The low levels of Li₂He₂H₃¹²⁺ as an evenly spaced chain

Nuclei 1–7, of charges 1, 3, 2, 1, 2, 3, 1, are fixed on the z axis at 0, 0.5, 1, 1.5, 2, 2.5 and 3. An electron in ℝ³, at distances r₁, …, r₇ from them, has H = −½Δ − 1/r₁ − 3/r₂ − 2/r₃ − 1/r₄ − 2/r₅ − 3/r₆ − 1/r₇ in atomic units. Which levels lie below −8, and in what order?

Bounds are rounded outwards (lower ones down, upper ones up). Gaps come from the printed bounds.

The point group D∞h makes the sites within {1,7}, {2,6} and {3,5} equivalent. Sectors with axial angular momentum 0, 1, 2 are σ, π, δ, and g or u is the parity; πu and πg are 2-fold. The second level of σg is called 2σg. One s orbital on each of the 7 sites spans 4×σg and 3×σu, and the 21 p orbitals span 3×σg, 4×σu, 4×πu and 3×πg.

The table gives the distances Rᵢⱼ and, from their unrounded values, the potential of the other charges Zⱼ and ⟨H⟩ (rounded up) in each nucleus's own 1s orbital.
site | to 1 | to 2 | to 3 | to 4 | to 5 | to 6 | to 7 | Σ Zⱼ/Rᵢⱼ | 1s energy
1 | 0 | 0.5 | 1 | 1.5 | 2 | 2.5 | 3 | 11.2 | −7.67
2 | 0.5 | 0 | 0.5 | 1 | 1.5 | 2 | 2.5 | 10.2 | −13.9
3 | 1 | 0.5 | 0 | 0.5 | 1 | 1.5 | 2 | 13.5 | −13.1
4 | 1.5 | 1 | 0.5 | 0 | 0.5 | 1 | 1.5 | 15.3 | −9.62

By Birman–Schwinger, the levels below −(4)²/2 are as many as the eigenvalues above 4 of Σ ZᵢPᵢₙ/n, where Zᵢ is site i's charge and Pᵢₙ projects on its shell n of Sturmians (hydrogen orbitals with exponent 4) in the inner product of −½Δ + 8. Past shell N, replacing 1/n by 0 can only lower that count, and by 1/(N+1) only raise it. The larger count is finite once 13/(N+1) < 4, from N = 3 on. Interval arithmetic gives these numbers of levels in each sector, and of states in all:
N | σg | σu | πu | others | states | time
2 | ≥1 | ≥1 | ≥0 | ≥0 | ≥2 | 30 ms
3 | 1–5 | 1–4 | 0–2 | 0–1 | 2–15 | 70 ms
4 | 2–3 | 1–3 | 0–1 | 0–1 | 3–10 | 90 ms
6 | 2 | 1–2 | 1 | 0 | 5–6 | 0.1 s
8 | 2 | 2 | 1 | 0 | 6 | 0.2 s
Once angular momentum 3 has no level, the centrifugal term empties all higher ones. So exactly 6 states, not counting spin, lie below −8.

Moving the exponent from 4 until a count changes encloses each level E.
level | N=4 (0.2 s) | N=8 (0.2 s) | N=20 (2.9 s) | functions | last gap/(−E)
1σg | [−16.8, −13.2] | [−15.53, −15.09] | [−15.403, −15.379] | 740 | 0.2%
2σg | [−13.1, −8.8] | [−11.79, −11.13] | [−11.604, −11.570] | 740 | 0.3%
1σu | [−16.5, −11.9] | [−14.92, −14.27] | [−14.740, −14.705] | 730 | 0.2%
2σu | [−11.0, −5.5] | [−9.16, −8.35] | [−8.947, −8.916] | 730 | 0.3%
1πu | [−9.27, −7.54] | [−8.847, −8.755] | [−8.8290, −8.8276] | 670 | 0.02%
Of 8 pairs of levels in different sectors, these columns order 3, 7 and 8. N = 20 proves 1σg < 1σu < 2σg < 2σu < 1πu.

The first excitation, to 1σu, costs between 0.639 and 0.698.

With all lengths times 0.5, N = 20 gives 1σg in [−24.5243, −24.5157], 1σu in [−20.767, −20.749], 2σg in [−13.475, −13.459], 2σu in [−9.1609, −9.1510] and 1πu in [−12.63165, −12.63098]. So on the way 2σu crosses 1πu.